A characteristic polynomial for Rydberg atoms with blockade on a square antiprism

The bonds ⟨ij⟩ are 1–2, 1–3, 1–7, 1–8, 2–3, 2–4, 2–8, 3–4, 3–5, 4–5, 4–6, 5–6, 5–7, 6–7, 6–8, 7–8. Each atom is 0 or 1 (excited, at energy δ), and bonded atoms are never both excited. Each allowed flip has amplitude −g. Enclose the lowest eigenvalue E₀ for
  (a) g = 1; δ = −4
  (b) g = 3; δ = 4
  (c) g = 3; δ = −4
  (d) g = 2; δ = 1

Bounds are rounded outwards (lower ones down, upper ones up). Percentages come from the rounded numbers as printed.

(a) No off-diagonal element is positive, so by Perron–Frobenius some ground state is nonnegative and has every symmetry. Up to the site permutations (1 2 3 4 5 6 7 8) and (1 3)(4 8)(5 7), the amplitudes (with their weights) are ψ₁ on 00000000 (1), ψ₂ on 10000000 (8), ψ₃ on 10010000 (8), ψ₄ on 10001000 (4). The weight w counts the configurations that share an amplitude. H is symmetric for the squared norm Σ wψ², and ⟨H⟩ = Σ wψ(Hψ)/Σ wψ². On the amplitudes, H acts as
  (Hψ)₁ = −8ψ₂
  (Hψ)₂ = −ψ₁ − 4ψ₂ − 2ψ₃ − ψ₄
  (Hψ)₃ = −2ψ₂ − 8ψ₃
  (Hψ)₄ = −2ψ₂ − 8ψ₄
The sums of the principal minors, size by size, are −4 − 8 − 8 = −20; −8 + 28 + 30 + 64 = 114; 64 + 64 − 208 = −80; −512. So q(x) = det(x − H) = x⁴ + 20x³ + 114x² + 80x − 512 = (x + 8)(x³ + 12x² + 18x − 64).

Expand about a whole number just below the spectrum: q(−10 + u) = u⁴ − 20u³ + 114u² − 200u + 88. The roots u are real because H is Hermitian, and positive because the signs alternate. With cₖ the coefficient of uᵏ, Σ 1/u = −c₁/c₀ and Σ 1/u² = (c₁² − 2c₀c₂)/c₀², and each sum exceeds the term of the lowest root. Σ 1/u = 25/11 gives E₀ ≥ −9.5600 (Newton's step), and Σ 1/u² = (200² − 2·88·114)/88² gives E₀ ≥ −10 + 88/√19936 ≥ −9.3768. The quotient of the sums is a weighted mean of the roots, so E₀ ≤ −10 + 200·88/19936 ≤ −9.1171. The trial state ψ = (5, 6, 9, 9) has Hψ = (−48, −56, −84, −84) and ⟨H⟩ = (−240 − 2688 − 6048 − 3024)/(25 + 288 + 648 + 324) = −2400/257 ≤ −9.3385.

Hence −9.3768 ≤ E₀ ≤ −9.3385, a gap of 2.9% of the trial energy's depth below the best unsymmetrized configuration (at −8). Numerically (uncertified) E₀ ≈ −9.3387, so the lower bound has over 99% of the slack.

(b) Now
  (Hψ)₁ = −24ψ₂
  (Hψ)₂ = −3ψ₁ + 4ψ₂ − 6ψ₃ − 3ψ₄
  (Hψ)₃ = −6ψ₂ + 8ψ₃
  (Hψ)₄ = −6ψ₂ + 8ψ₄
The minors add to 4 + 8 + 8 = 20; −72 − 4 + 14 + 64 = 2; −576 − 576 − 176 = −1328; −4608. So q(x) = x⁴ − 20x³ + 2x² + 1328x − 4608 = (x − 8)(x³ − 12x² − 94x + 576).

Now q(−9 + u) = u⁴ − 56u³ + 1028u² − 6484u + 4743. Σ 1/u = 6484/4743 gives E₀ ≥ −8.2686, and Σ 1/u² = (6484² − 2·4743·1028)/4743² gives E₀ ≥ −9 + 4743/√32290648 ≥ −8.1654. Their quotient gives E₀ ≤ −9 + 6484·4743/32290648 ≤ −8.0476. The trial state ψ = (9, 3, 1, 1) has Hψ = (−72, −24, −10, −10) and ⟨H⟩ = (−648 − 576 − 80 − 40)/(81 + 72 + 8 + 4) = −448/55 ≤ −8.1454.

Hence −8.1654 ≤ E₀ ≤ −8.1454, a gap of 0.25% of the trial energy's depth below the best unsymmetrized configuration (at 0). Numerically E₀ ≈ −8.1622, so the upper bound has 84% of the slack.

(c) Now
  (Hψ)₁ = −24ψ₂
  (Hψ)₂ = −3ψ₁ − 4ψ₂ − 6ψ₃ − 3ψ₄
  (Hψ)₃ = −6ψ₂ − 8ψ₃
  (Hψ)₄ = −6ψ₂ − 8ψ₄
The minors add to −4 − 8 − 8 = −20; −72 − 4 + 14 + 64 = 2; 576 + 576 + 176 = 1328; −4608. So q(x) = x⁴ + 20x³ + 2x² − 1328x − 4608 = (x + 8)(x³ + 12x² − 94x − 576).

Now q(−16 + u) = u⁴ − 44u³ + 578u² − 2416u + 768. Σ 1/u = 151/48 gives E₀ ≥ −15.6822, and Σ 1/u² = (2416² − 2·768·578)/768² gives E₀ ≥ −16 + 768/√4949248 ≥ −15.6548. Their quotient gives E₀ ≤ −16 + 2416·768/4949248 ≤ −15.6250. The trial state ψ = (6, 4, 3, 3) has Hψ = (−96, −61, −48, −48) and ⟨H⟩ = (−576 − 1952 − 1152 − 576)/(36 + 128 + 72 + 36) = −266/17 ≤ −15.6470.

Hence −15.6548 ≤ E₀ ≤ −15.6470, a gap of 0.10% of the trial energy's depth below the best unsymmetrized configuration (at −8). Numerically E₀ ≈ −15.65427, so the upper bound has 93% of the slack.

(d) Now
  (Hψ)₁ = −16ψ₂
  (Hψ)₂ = −2ψ₁ + ψ₂ − 4ψ₃ − 2ψ₄
  (Hψ)₃ = −4ψ₂ + 2ψ₃
  (Hψ)₄ = −4ψ₂ + 2ψ₄
The minors add to 1 + 2 + 2 = 5; −32 − 14 − 6 + 4 = −48; −64 − 64 − 44 = −172; −128. So q(x) = x⁴ − 5x³ − 48x² + 172x − 128 = (x − 2)(x³ − 3x² − 54x + 64).

Now q(−7 + u) = u⁴ − 33u³ + 351u² − 1263u + 432. Σ 1/u = 421/144 gives E₀ ≥ −6.6580, and Σ 1/u² = (1263² − 2·432·351)/432² gives E₀ ≥ −7 + 432/√1291905 ≥ −6.6200. Their quotient gives E₀ ≤ −7 + 1263·432/1291905 ≤ −6.5776. The trial state ψ = (5, 2, 1, 1) has Hψ = (−32, −14, −6, −6) and ⟨H⟩ = (−160 − 224 − 48 − 24)/(25 + 32 + 8 + 4) = −152/23 ≤ −6.6086.

Hence −6.6200 ≤ E₀ ≤ −6.6086, a gap of 0.17% of the trial energy's depth below the best unsymmetrized configuration (at 0). Numerically E₀ ≈ −6.6191, so the upper bound has 92% of the slack.